Density-matrix bounds for HCN⁻ as N–C–H bends, (5e, 4o)

The model geometry is Cs, with these bond lengths in Å: C–N 1.21; C–H 1.22. Angle: H–C–N 122°. From there the angle N–C–H is set to θ = 90°, 105°, 120°, 135°, 150°, 165° and 180°. At each point H is the Coulomb Hamiltonian of 5 electrons in the 4 natural orbitals of a ²A′ CASSCF/cc-pVDZ solution, with 5 inner orbitals (5 a′) kept full. This finite model is defined by its integrals in double precision, and its lower bounds say nothing about the continuum.

Orbitals at 120° (Cs labels; main atomic weights):
1 (a′): in-plane π(C–N); C 2p 43%, N 2p 40%
2 (a″): π(C–N); N 2p 54%, C 2p 45%
3 (a′): in-plane π*(C–N); N 2p 48%, C 2p 21%
4 (a″): π*(C–N); C 2p 54%, N 2p 45%

E(θ) is H's lowest doublet eigenvalue, in millihartree (mEh) from −92.784 hartree. The correlation energy will mean its depth below Φ, the high-spin determinant of these orbitals with most weight in that state. How do the lower bounds hold up along this path, and what do they prove about its shape?

Energy bounds are rounded outwards (lower ones down, upper ones up). The gaps and percentages that follow come from the printed numbers, and are rounded up where marked ≤.

⟨H⟩ is linear in the one- and two-electron density matrices (the moments), so its minimum under conditions that every state obeys is a lower bound, here certified in interval arithmetic. The minimizing moments are called the optimum. With annihilators a, occupations n = a†a and their total N, ⟨B†B⟩ ≥ 0 for any linear combination B of monomials aa (D), a†a† (Q) or a†a (G). For aaa (T1) or a†aa (T2), the three-electron terms cancel in ⟨B†B + BB†⟩ ≥ 0. With S_z = S = 1/2, the sum rules are ⟨X(N↑ − 3)⟩ = ⟨X(N↓ − 2)⟩ = ⟨XS₊⟩ = 0 for X = 1 or a†a.

Full CI gives the trial state Ψ (²A′), which is numerically exact, so the gaps below are the lower bounds' own slack.
θ | natural occupations | weight of Φ | correlation energy | E ≤
90° | 1.98 1.93 1.02 0.07 | 0.96 | 40.6 | −25.228
105° | 1.98 1.93 1.02 0.07 | 0.95 | 44.0 | −41.080
120° | 1.98 1.93 1.02 0.07 | 0.95 | 45.9 | −45.816
135° | 1.98 1.93 1.02 0.07 | 0.95 | 45.4 | −40.708
150° | 1.98 1.93 1.02 0.07 | 0.95 | 43.6 | −25.896
165° | 1.98 1.93 1.01 0.07 | 0.96 | 41.5 | −2.129
180° | 1.98 1.93 1.02 0.07 | 0.95 | 46.2 | 23.321

Lower bounds, with each gap as a share of the correlation energy:
θ | DQ | DQG | DQG+T1 | DQG+T1+T2
90° | −78.2 (130%) | −26.229 (2.5%) | −25.229 (≤ 0.0025%) | −25.229 (≤ 0.0025%)
105° | −100.7 (136%) | −42.442 (3.1%) | −41.081 (≤ 0.0023%) | −41.081 (≤ 0.0023%)
120° | −107.0 (133%) | −47.341 (3.3%) | −45.817 (≤ 0.0022%) | −45.817 (≤ 0.0022%)
135° | −99.0 (128%) | −42.110 (3.1%) | −40.709 (≤ 0.0023%) | −40.709 (≤ 0.0023%)
150° | −79.5 (123%) | −27.066 (2.7%) | −25.897 (≤ 0.0023%) | −25.897 (≤ 0.0023%)
165° | −50.4 (116%) | −3.082 (2.3%) | −2.130 (≤ 0.0025%) | −2.130 (≤ 0.0025%)
180° | −39.6 (136%) | 21.782 (3.3%) | 23.320 (≤ 0.0022%) | 23.320 (≤ 0.0022%)
mean seconds | 0.03 | 0.06 | 0.08 | 0.2

Next is the DQG optimum, uncertified. An eigenvalue is the least value of a condition's mean square over B with coefficients of norm 1 (– if above −10⁻⁵).
θ | DQG gap | largest difference from Ψ's occupations | T1 eigenvalue | T2 eigenvalue | gap closed by T1
90° | 1.001 | 0.0041 | −0.0019 | −0.0022 | 99.9%
105° | 1.362 | 0.0057 | −0.0026 | −0.0028 | 99.9%
120° | 1.525 | 0.0064 | −0.0029 | −0.0032 | 99.9%
135° | 1.402 | 0.0058 | −0.0028 | −0.0030 | 99.9%
150° | 1.170 | 0.0047 | −0.0024 | −0.0026 | 99.9%
165° | 0.953 | 0.0037 | −0.0019 | −0.0022 | 99.9%
180° | 1.539 | 0.0061 | −0.0027 | −0.0030 | 99.9%

At 120°, Ψ has the leading weights |2210⟩ 0.953, |2012⟩ 0.024, |1121⟩ 0.022 (digits are occupations of that point's natural orbitals, in order). The DQG optimum violates T1, for example on orbitals 1 [in-plane π(C–N)], 2 [π(C–N)], 3 [in-plane π*(C–N)] and 4 [π*(C–N)]. Take B₁ = a₂↓a₂↑a₁↓ and B₂ = a₄↓a₃↓a₂↑ (braces are anticommutators).
rounded mean of | Ψ | DQG
{B₁†, B₁} = n₁↓n₂↑n₂↓ + (1−n₁↓)(1−n₂↑)(1−n₂↓) = 1 − n₁↓ − n₂↑ − n₂↓ + n₁↓n₂↑ + n₁↓n₂↓ + n₂↑n₂↓ | 0.9525 | 0.9494
{B₂†, B₂} = n₂↑n₃↓n₄↓ + (1−n₂↑)(1−n₃↓)(1−n₄↓) | 0.0067 | 0.0068
{B₁†, B₂} = −[n₂↑ + (1−n₂↑)]a†₁↓a†₂↓a₄↓a₃↓ = −a†₁↓a†₂↓a₄↓a₃↓ | −0.0799 | −0.0880
For B = B₁ + 9B₂, the last column gives ⟨B†B + BB†⟩ = 0.9494 + 81×0.0068 − 18×0.0880 = −0.0838, against 0.0570 in Ψ. Alone, this 2×2 block gives E ≥ −47.282, closing 3.9% of the gap.

At 180°, where the DQG gap is largest in mEh, Ψ has the leading weights |2210⟩ 0.955, |2012⟩ 0.025, |1121⟩ 0.020. The DQG optimum violates T1, for example on orbitals 1, 2 [π(C–N)] and 3, 4 [π*(C–N)]. Take B₁ = a₂↓a₂↑a₁↓ and B₂ = a₄↓a₃↓a₂↑.
rounded mean of | Ψ | DQG
{B₁†, B₁} = n₁↓n₂↑n₂↓ + (1−n₁↓)(1−n₂↑)(1−n₂↓) = 1 − n₁↓ − n₂↑ − n₂↓ + n₁↓n₂↑ + n₁↓n₂↓ + n₂↑n₂↓ | 0.9545 | 0.9514
{B₂†, B₂} = n₂↑n₃↓n₄↓ + (1−n₂↑)(1−n₃↓)(1−n₄↓) | 0.0074 | 0.0077
{B₁†, B₂} = −[n₂↑ + (1−n₂↑)]a†₁↓a†₂↓a₄↓a₃↓ = −a†₁↓a†₂↓a₄↓a₃↓ | 0.0840 | 0.0926
In the last column the cross term's size exceeds the Cauchy–Schwarz limit √(0.9514×0.0077) = 0.0856. For B = B₁ − 9B₂, ⟨B†B + BB†⟩ = 0.9514 + 81×0.0077 − 18×0.0926 = −0.0917, against 0.0419 in Ψ. Alone, this 2×2 block gives E ≥ 21.883, closing 6.6% of the gap.

One point's lower bound and another's upper bound enclose E(180°) − E(120°), which the trial energies put at 69.137.
conditions | at least | at most | width over that
DQG | 21.782 − (−45.816) = 67.598 | 23.321 − (−47.341) = 70.662 | 4.4%
DQG+T1 | 23.320 − (−45.816) = 69.136 | 23.321 − (−45.817) = 69.138 | 0.0029%
DQG+T1+T2 | 23.320 − (−45.816) = 69.136 | 23.321 − (−45.817) = 69.138 | 0.0029%
DQG proves that 120° is the lowest of these points in this orbital space, whereas DQ cannot rule out 90°, 105°, 135°, 150° or 165°.